Quantum energy of scalar vibrations on a two-dimensional net with coordination 5 and 6 at T = 1/4

The infinite net has sites A, B and C in each cell (r₁,r₂). The bonds are A–B, A–B(−1,0), A–C, A–C(0,−1), A–C(1,−1), B–B(0,1), B–C, B–C(1,0) and their translates, where a bare letter means cell 0. Each site has one displacement u, with mass 1. Bonds have energy ½κ(u − u′)², with κ = 1 on every bond. With ħ and Boltzmann's constant 1, bound W, the excess of the quantum over the classical mean energy per mode.

Bounds are rounded outwards (lower ones down, upper ones up), and the gaps between them come from the printed numbers.

W is the mean of g = T(y coth y − 1), y = 2√x, over the eigenvalues x = ω² of D, the matrix of force constants. As a sum of 2Tx/(x + ν²) over Matsubara frequencies ν, g(x) has derivatives of alternating sign. The absolute entries of D map the site weights (2, 3, 2) to (22, 32, 22), at most 11 times as much, so x ≤ 11.

Summing the squares in a row of Dᵏ gives the diagonal of D²ᵏ.
At A and C, D²: 5² + 5×1² = 30; D⁴: 30² + 4×10² + 8² + 3² + 3×2² + 9×1² = 1394; D⁶: 198² + 89² + 2×88² + 87² + 52² + 46² + 31² + 2×29² + 2×15² + 14² + 2×12² + 2×11² + 2×10² + 2×4² + 4×3² + 5×2² + 9×1² = 79118.
At B, D²: 6² + 6×1² = 42; D⁴: 42² + 2×12² + 4×10² + 2×3² + 4×2² + 8×1² = 2494; D⁶: 316² + 2×122² + 2×89² + 2×88² + 2×46² + 2×32² + 2×31² + 2×18² + 4×15² + 2×14² + 2×7² + 2×5² + 2×4² + 4×3² + 2×2² + 12×1² = 171332.

For k = 0, 1, …, the moments mₖ = ⟨xᵏ⟩ begin 1, 16/3, 34, 712/3, 5282/3, 40996/3, 109856, 908232. The means of (11 − x)xᵏ begin 17/3, 74/3, 410/3, 850, 5702, 121388/3.

A Gauss, Radau or Lobatto rule replaces the spectrum by a few weighted nodes with the same moments up to order K, fixing none, one or both ends of x's range as nodes. The others are the roots of a polynomial that is orthogonal under the weight which vanishes at those ends. The rule integrates a Hermite interpolant of g, whose remainder has one sign, so rules with a node at 0 give lower bounds and the others upper bounds.
K = 1: Lobatto gives (17/33) g(0) + (16/33) g(11), so W ≥ 0.682.
   Gauss gives g(16/3), so W ≤ 0.905.
K = 2: Radau gives (25/153) g(0) + (128/153) g(51/8), so W ≥ 0.847.
   Radau gives (289/339) g(74/17) + (50/339) g(11) ≈ 0.677 + 0.208, so W ≤ 0.885.
K = 3: Lobatto gives (249/2255) g(0) + 0.8155 g(205/37) + (247/3333) g(11) ≈ 0 + 0.756 + 0.104, so W ≥ 0.860.
   Gauss, from the roots of 25x² − 252x + 494, gives 0.4383 g(2.665) + 0.5617 g(7.415) ≈ 0.2492 + 0.6244, so W ≤ 0.874.
K = 4: Radau, from the roots of 247x² − 2972x + 7955, gives 0.06315 g(0) + 0.54428 g(4.0192) + 0.39257 g(8.0132) ≈ 0 + 0.40987 + 0.45751, so W ≥ 0.8673.
   Radau, from the roots of 747x² − 6505x + 10300, gives 0.3178 g(2.080) + 0.6477 g(6.628) + 0.03449 g(11) ≈ 0.1512 + 0.6719 + 0.0486, so W ≤ 0.8717.
K = 5: Lobatto, from the roots of 2575x² − 27543x + 63870, gives 0.04904 g(0) + 0.43025 g(3.3991) + 0.5015 g(7.297) + 0.019207 g(11) ≈ 0 + 0.2896 + 0.5520 + 0.0270, so W ≥ 0.8686.
   Gauss, from the roots of 1507x³ − 22782x² + 95399x − 91868, gives 0.1870 g(1.371) + 0.5595 g(5.204) + 0.2535 g(8.542) ≈ 0.0648 + 0.4984 + 0.3071, so W ≤ 0.8703.
K = 6: Radau, from the roots of 45934x³ − 790747x² + 4067026x − 5903011, gives 0.033192 g(0) + 0.264457 g(2.45960) + 0.52006 g(5.9009) + 0.18229 g(8.854) ≈ 0 + 0.14204 + 0.50172 + 0.22564, so W ≥ 0.86940.
   Radau, from the roots of 206716x³ − 2833653x² + 10548667x − 8584084, gives 0.148743 g(1.12679) + 0.492160 g(4.64196) + 0.349231 g(7.93921) + 0.0098662 g(11) ≈ 0.044054 + 0.407336 + 0.404712 + 0.013895, so W ≤ 0.87000.

Gaps are relative to the last row's midpoint, W ≈ 0.870, and some odd K are skipped.
K | W ≥ | W ≤ | gap/W
6 | 0.86940 | 0.87000 | 0.069%
7 | 0.86956 | 0.86980 | 0.028%
8 | 0.869666 | 0.869753 | 0.010%
10 | 0.869704 | 0.869718 | 0.0016%
12 | 0.8697096 | 0.8697115 | 0.00022%
13 | 0.86971006 | 0.86971079 | 8.4×10⁻⁵%
These rules and 20 exact moments took 0.08 s. The Wigner–Kirkwood series begins 16/9 − 136/45 + 22784/2835 − 338048/14175 ≈ −17.06, with growing terms. Over a range of T, K = 8 gives:
T | W ≥ | W ≤
1 | 0.403852 | 0.403853
1/2 | 0.656977 | 0.656978
1/4 | 0.869666 | 0.869753
1/8 | 0.9906 | 0.9918
1/16 | 1.0518 | 1.0542

The derivatives of √x and ln x alternate too, so the K = 13 rules put the zero-point energy per mode at 1.11508 ≤ ⟨ω⟩/2 ≤ 1.11609. For the classical free energy T⟨ln(ω/T)⟩ they give only the upper bound 0.5346, since the lower rule has a node at ω = 0.